Moment hierarchy for the transverse-field Ising ferromagnet on the bond-decorated lonsdaleite lattice, J = (−1, −1), h = 2.5

Spins 1/2 with Pauli matrices X, Y, Z sit on the infinite lonsdaleite lattice with an extra site on every bond. Its 3D cell has twelve sites (A1 to A4, B1 to B6, C1, C2), and B3(0,1,0) is B3 shifted by (0,1,0) cells. Each cell's 16 bonds form two symmetry classes:
class 1, J₁ = −1: A1–B1, A1–B2, A1–B3(0,1,0), A2–B1, A2–B2(1,0,0), A2–B3, A3–B4, A3–B5(−1,0,0), A3–B6, A4–B4, A4–B5, A4–B6(0,−1,0) (making sheets)
class 2, J₂ = −1: A1–C1, A2–C2, A3–C1, A4–C2(0,0,1) (making three-site paths)
H = Σ J ZᵢZⱼ − h Σ Xᵢ counts each bond once, with h = 2.5. Bound the ground-state energy per site, e.

Bounds and proved ranges are rounded outwards (lower ends down, upper ends up). Gaps and percentages come from the printed numbers.

Let z₁, z₂ be the means of ⟨ZZ⟩ over each class and x(A), x(B), x(C) those of ⟨X⟩ over each letter's sites. Then e = −z₁ − (1/3)z₂ − (5/6)x(A) − 1.25 x(B) − (5/12)x(C). Squares give a first bound. Products are symmetrized, so that anticommuting strings cancel, and a string outside H is bounded by ±1.
Call A1 site 0 and B1, B2, B3(0,1,0), C1 sites 1 to 4, with T₁ = Z₀Z₁+Z₀Z₂+Z₀Z₃, T₂ = Z₀Z₄ and T₃ = X₀. For V = −1.1 + 0.1 T₁ + 0.1 T₂ + T₃,
  0 ≤ V² = 1.21 − 0.22 T₁ − 0.22 T₂ − 2.2 T₃ + 0.01 T₁² + 0.02 T₁T₂ + 0.2 T₁T₃ + 0.01 T₂² + 0.2 T₂T₃ + T₃².
On average T₁ = 3z₁, T₂ = z₂, T₃ = x(A), T₁² ≤ 9, T₁T₂ ≤ 3, T₁T₃ = 0, T₂² = 1, T₂T₃ = 0 and T₃² = 1, so −0.66 z₁ − 0.22 z₂ − 2.2 x(A) ≥ −2.37.
Call B1 site 0 and A1, A2 sites 1 to 2, with T₁ = Z₀Z₁+Z₀Z₂ and T₂ = X₀. For V = −1.1 + 0.3 T₁ + T₂,
  0 ≤ V² = 1.21 − 0.66 T₁ − 2.2 T₂ + 0.09 T₁² + 0.6 T₁T₂ + T₂².
On average T₁ = 2z₁, T₂ = x(B), T₁² ≤ 4, T₁T₂ = 0 and T₂² = 1, so −1.32 z₁ − 2.2 x(B) ≥ −2.57.
Call C1 site 0 and A1, A3 sites 1 to 2, with T₁ = Z₀Z₁+Z₀Z₂ and T₂ = X₀. For V = −1.1 + 0.3 T₁ + T₂,
  0 ≤ V² = 1.21 − 0.66 T₁ − 2.2 T₂ + 0.09 T₁² + 0.6 T₁T₂ + T₂².
On average T₁ = 2z₂, T₂ = x(C), T₁² ≤ 4, T₁T₂ = 0 and T₂² = 1, so −1.32 z₂ − 2.2 x(C) ≥ −2.57.
Multiplying by 25/66, 25/44 and 0.1894 and adding gives e ≥ −2.84472 + R, with the remainder R = 0.000008 z₂ + 0.00002 x(C) (rounded away from zero). Since z₂ ≥ −1 and x(C) ≥ −1, R ≥ −0.00003. So e ≥ −2.8448.

Any state bounds e from above. These repeat a unit along the given cell vectors, perhaps with commuting or disjoint gates on top, so that interval arithmetic can evaluate them on the infinite lattice.
optimized unit | repeated by | e ≤
twelve unentangled spins | (1,0,0) (0,1,0) (0,0,1) | −2.5169
twelve spins with 16 commuting gates exp(−iθSᶻSᶻ), one a bond, in local axes | (1,0,0) (0,1,0) (0,0,1) | −2.6294
one 15-site and one 9-site cluster | (1,2,0) (1,1,−1) (1,0,0) | −2.5933
one 15-site and one 9-site cluster joined by five 4-site gates | (1,2,0) (1,1,−1) (1,0,0) | −2.6342

The matrix ⟨P†Q⟩ over any list of operators is positive semidefinite in every state. A ground state averaged over symmetries keeps its energy, so entries can be equated under translations and 24 point operations, and many vanish or coincide by spin symmetries and time reversal. Optimizing over the remaining entries, or moments, is a semidefinite program, whose dual certificate is verified in interval arithmetic. Lists are centred on A1, B1 and C1, with 1 included, and reach is the sum of an operator's sites' distances from the centre, in bonds. For example, with A1, B1, C1, B2 as sites 0 to 3, the matrix's real part includes
P \ Q | Z₀ | Z₁ | Z₂ | Z₃ | iY₀
Z₀ | 1 | z₁ | z₂ | z₁ | x(A)
Z₁ | z₁ | 1 | ⟨Z₁Z₂⟩ | ⟨Z₁Z₃⟩ | 0
Z₂ | z₂ | ⟨Z₁Z₂⟩ | 1 | ⟨Z₁Z₂⟩ | 0
Z₃ | z₁ | ⟨Z₁Z₃⟩ | ⟨Z₁Z₂⟩ | 1 | 0
iY₀ | x(A) | 0 | 0 | 0 | 1

rung | operators added (how many at each centre) | moments | e ≥ | relative gap to −2.6342 | uncertified z₁, z₂, x(A), x(B), x(C) | seconds
1 | X, Y, Z to reach 1 (15+9+9); H's own bond strings to reach 1 (4+2+2) | 26 | −2.6972 | 2.4% | 0.35, 0.35, 0.85, 0.91, 0.91 | <0.1
2 | X, Y, Z to reach 3 (63+45+45); H's own bond strings to reach 5 (20+14+14) | 222 | −2.6470 | 0.49% | 0.25, 0.25, 0.89, 0.94, 0.94 | <0.1
3 | other Pauli strings on bonds to reach 1 (32+16+16) | 367 | −2.6406 | 0.24% | 0.23, 0.23, 0.90, 0.95, 0.95 | 0.1
4 | products of spins two steps apart to reach 2 (90+63+63) | 813 | −2.6398 | 0.21% | 0.23, 0.23, 0.91, 0.95, 0.95 | 0.6
5 | three-spin products to reach 2 (162+27+27) | 1281 | −2.6396 | 0.20% | 0.23, 0.23, 0.91, 0.95, 0.95 | 2
6 | X, Y, Z to reach 5 (207+153+153); other Pauli strings on bonds to reach 3 (64+64+64) | 4342 | −2.6380 | 0.14% | 0.22, 0.22, 0.91, 0.95, 0.95 | 24
Three-spin products live on connected triples.

Starting from rung 5's −2.6396, each group of operators is either dropped or extended by one shell, and the extensions' gains were used to choose rung 6:
operators | e ≥ if dropped | next reach (how many) | moments | e ≥ if extended
X, Y, Z | −2.6456 | 4 (99+99+99) | 2172 | −2.6384
H's own bond strings | −2.6396 | 7 (32+32+32) | 1629 | −2.6396
other Pauli strings on bonds | −2.6397 | 3 (64+64+64) | 1665 | −2.6394
products of spins two steps apart | −2.6397 | 4 (198+171+171) | 2978 | −2.6395
three-spin products | −2.6398 | 3 (270+189+189) | 2209 | −2.6394
Dropping X, Y, Z costs most, 0.006 or 111% of that rung's gap. Of the extensions that were run, that of X, Y, Z gains most, 0.0012 or 22% of that rung's gap.

Rung 6 raises the −2.8448 worked out above to −2.6380, with a separate certificate that isn't printed. So −2.6380 ≤ e ≤ −2.6342, which is 0.1173 to 0.1211 below the unentangled state's −2.5169. Quantum Monte Carlo on 1728 sites at temperature 1/10 gives an uncertified −2.6381 ± 0.0007, which is 0.0001 below the lower bound, but within its error of it. Minimizing and maximizing a mean under rung 5 and e ≤ −2.6342 bounds it too.
symmetry-averaged mean | rung 6, uncertified | best trial state | proved range
z₁ | 0.216 | 0.202 | 0.170 to 0.285
z₂ | 0.216 | 0.202 | 0.138 to 0.314
x(A) | 0.914 | 0.921 | not run
x(B) | 0.953 | 0.958 | not run
x(C) | 0.953 | 0.958 | 0.902 to 0.982
ZZ on A1–A2 (2 steps) | 0.075 | not run | 0.011 to 0.206
ZZ on A1–A3 (2 steps) | 0.075 | not run | −0.043 to 0.234
ZZ on A1–B3 (3 steps) | 0.028 | not run | −0.021 to 0.136
ZZ on A1–B4 (3 steps) | 0.028 | not run | not run
ZZ on A1–A4 (4 steps) | 0.016 | not run | not run

At other values of h, rung 5 and a state with commuting gates, its repeating unit and angles chosen afresh for each row, give these bounds, beside some of the rung's uncertified means:
h | e ≥ | e ≤ | relative gap | x(A) | x(B) | x(C) | ZZ on A1–A2
1 | −1.5411 | −1.5393 | 0.12% | 0.30 | 0.48 | 0.48 | 0.91
1.5 | −1.8058 | −1.7944 | 0.64% | 0.54 | 0.70 | 0.70 | 0.68
2 | −2.1860 | −2.1602 | 1.2% | 0.80 | 0.89 | 0.89 | 0.28
3 | −3.1141 | −3.1088 | 0.17% | 0.94 | 0.97 | 0.97 | 0.06
3.5 | −3.5970 | −3.5938 | 0.089% | 0.96 | 0.98 | 0.98 | 0.04
4.5 | −4.5749 | −4.5733 | 0.035% | 0.97 | 0.99 | 0.99 | 0.02